Quantum free energy of scalar vibrations on the medial bow-tie lattice at T = 1/4

The infinite medial bow-tie lattice has sites A to E in each cell (r₁,r₂). The bonds are A–B, A–C, A–D(0,−1), A–E(0,−1), B–C, B–C(−1,0), B–D, C–E, D–E, D–E(−1,0) and their translates, where a bare letter means cell 0. Each site has one displacement u, with mass 1 on A and 4 on B, C, D, E and a pinning energy (1/2)u². Bonds have energy ½κ(u − u′)², with κ = 1 on every bond. With ħ and Boltzmann's constant 1, bound W, the excess of the quantum over the classical free energy per mode.

Bounds are rounded outwards (lower ones down, upper ones up), and the gaps between them come from the printed numbers.

W is the mean of g = T ln(sinh y/y), y = 2√x, over the eigenvalues x = ω² of D, the matrix of force constants with each row divided by the mass of its site. As a sum of T ln(1 + x/ν²) over Matsubara frequencies ν, g(x) has derivatives of alternating sign. The absolute entries of D map the site weights (4, 1, 1, 1, 1) to (24, 3, 3, 3, 3), at most 6 times as much, so x ≤ 6, and pinning gives x ≥ 1/4.

Site A has four springs to mass 4, so Dᵢᵢ = 5 and (D²)ᵢᵢ = 5² + 4×1/4 = 26.
Each of the four sites B, C, D and E has three springs to mass 4 and one spring to mass 1, so Dᵢᵢ = 5/4 and (D²)ᵢᵢ = (5/4)² + 3×1/16 + 1/4 = 2.

For k = 0, 1, …, the moments mₖ = ⟨xᵏ⟩ begin 1, 2, 34/5, 1229/40, 4919/32, 101601/128, 2648747/640, 110823341/5120. The means of (6 − x)xᵏ begin 4, 26/5, 403/40, 4901/160, 16455/128, 399283/640. Those of (x − 1/4)xᵏ begin 7/4, 63/10, 1161/40, 11683/80, 48341/64, 10086983/2560, and with both factors 21/5, 351/40, 2249/80, 38687/320.

A Gauss, Radau or Lobatto rule replaces the spectrum by a few weighted nodes with the same moments up to order K, fixing none, one or both ends of x's range as nodes. The others are the roots of a polynomial that is orthogonal under the weight which vanishes at those ends. The rule integrates a Hermite interpolant of g, whose remainder has one sign, so rules with a node at 1/4 give lower bounds and the others upper bounds.
K = 1: Lobatto gives (16/23) g(1/4) + (7/23) g(6) ≈ 0.028 + 0.199, so W ≥ 0.227.
   Gauss gives g(2), so W ≤ 0.274.
K = 2: Radau gives (32/67) g(1/4) + (35/67) g(18/5) ≈ 0.0193 + 0.2308, so W ≥ 0.2501.
   Radau gives (40/47) g(13/10) + (7/47) g(6) ≈ 0.16008 + 0.09743, so W ≤ 0.2576.
K = 3: Lobatto gives 0.2985 g(1/4) + 0.5839 g(117/56) + (987/8395) g(6) ≈ 0.0120 + 0.1654 + 0.0769, so W ≥ 0.2543.
   Gauss, from the roots of 560x² − 3425x + 3042, gives 0.76721 g(1.0783) + 0.23279 g(5.0378) ≈ 0.1222 + 0.1335, so W ≤ 0.2557.
K = 4: Radau, from the roots of 17766x² − 116333x + 124137, gives 0.1277 g(1/4) + 0.66595 g(1.3422) + 0.20635 g(5.2059) ≈ 0.00515 + 0.12884 + 0.12133, so W ≥ 0.25532.
   Radau, from the roots of 1632x² − 8632x + 7111, gives 0.73428 g(1.0208) + 0.1986 g(4.268) + 0.06713 g(6) ≈ 0.11131 + 0.10028 + 0.04392, so W ≤ 0.25551.
K = 5: Lobatto, from the roots of 105144x² − 668364x + 692627, gives 0.1158 g(1/4) + 0.670917 g(1.30367) + 0.193482 g(5.05299) + 0.0197886 g(6) ≈ 0.004674 + 0.126508 + 0.111221 + 0.012945, so W ≥ 0.255348.
   Gauss, from the roots of 491192x³ − 3674594x² + 6287768x − 2680171, gives 0.34469 g(0.65507) + 0.454548 g(1.59124) + 0.200759 g(5.23467) ≈ 0.034804 + 0.102032 + 0.118540, so W ≤ 0.255376.
K = 6: Radau, from the roots of 17026768x³ − 133712026x² + 259443897x − 137172359, gives 0.05446 g(1/4) + 0.4167 g(0.8929) + 0.328728 g(1.72277) + 0.200097 g(5.23740) ≈ 0.002198 + 0.055955 + 0.079023 + 0.118195, so W ≥ 0.255371.
   Radau, from the roots of 22677824x³ − 168139088x² + 282296616x − 117147797, gives 0.324942 g(0.633762) + 0.4732174 g(1.561901) + 0.19976565 g(5.2185883) + 0.0020751 g(6) ≈ 0.0318154 + 0.1045228 + 0.1176785 + 0.0013575, so W ≤ 0.255375.

Gaps are relative to the last row's midpoint, W ≈ 0.255.
K | W ≥ | W ≤ | gap/W
6 | 0.2553717 | 0.2553742 | 0.00098%
7 | 0.25537197 | 0.25537232 | 0.00014%
8 | 0.255372234 | 0.255372283 | 1.9×10⁻⁵%
These rules and 20 exact moments took 0.1 s. The Wigner–Kirkwood series begins 1/3 − 34/225 + 2458/14175 − 4919/18900 ≈ 0.09536, with growing terms from the second on. At K = 8, knowing only x ≤ 12 gives W ≤ 0.255372298, and having no ceiling W ≤ 0.255372320, which multiply the gap by 1.3 and 1.8. A floor of 0 in place of 1/4 gives W ≥ 0.255372221, which multiplies it by 1.3.

Doubling the mass of every C changes the moments to 1, 15/8, 2073/320, 76107/2560, 611501/4096, …, and K = 8 then gives 0.238967471 ≤ W′ ≤ 0.238967519. The reduced isotopic partition-function ratio r per C has ln r = 5(W − W′)/T, so 0.3280943 ≤ ln r ≤ 0.3280963, where Bigeleisen and Mayer's first-order formula gives 0.417.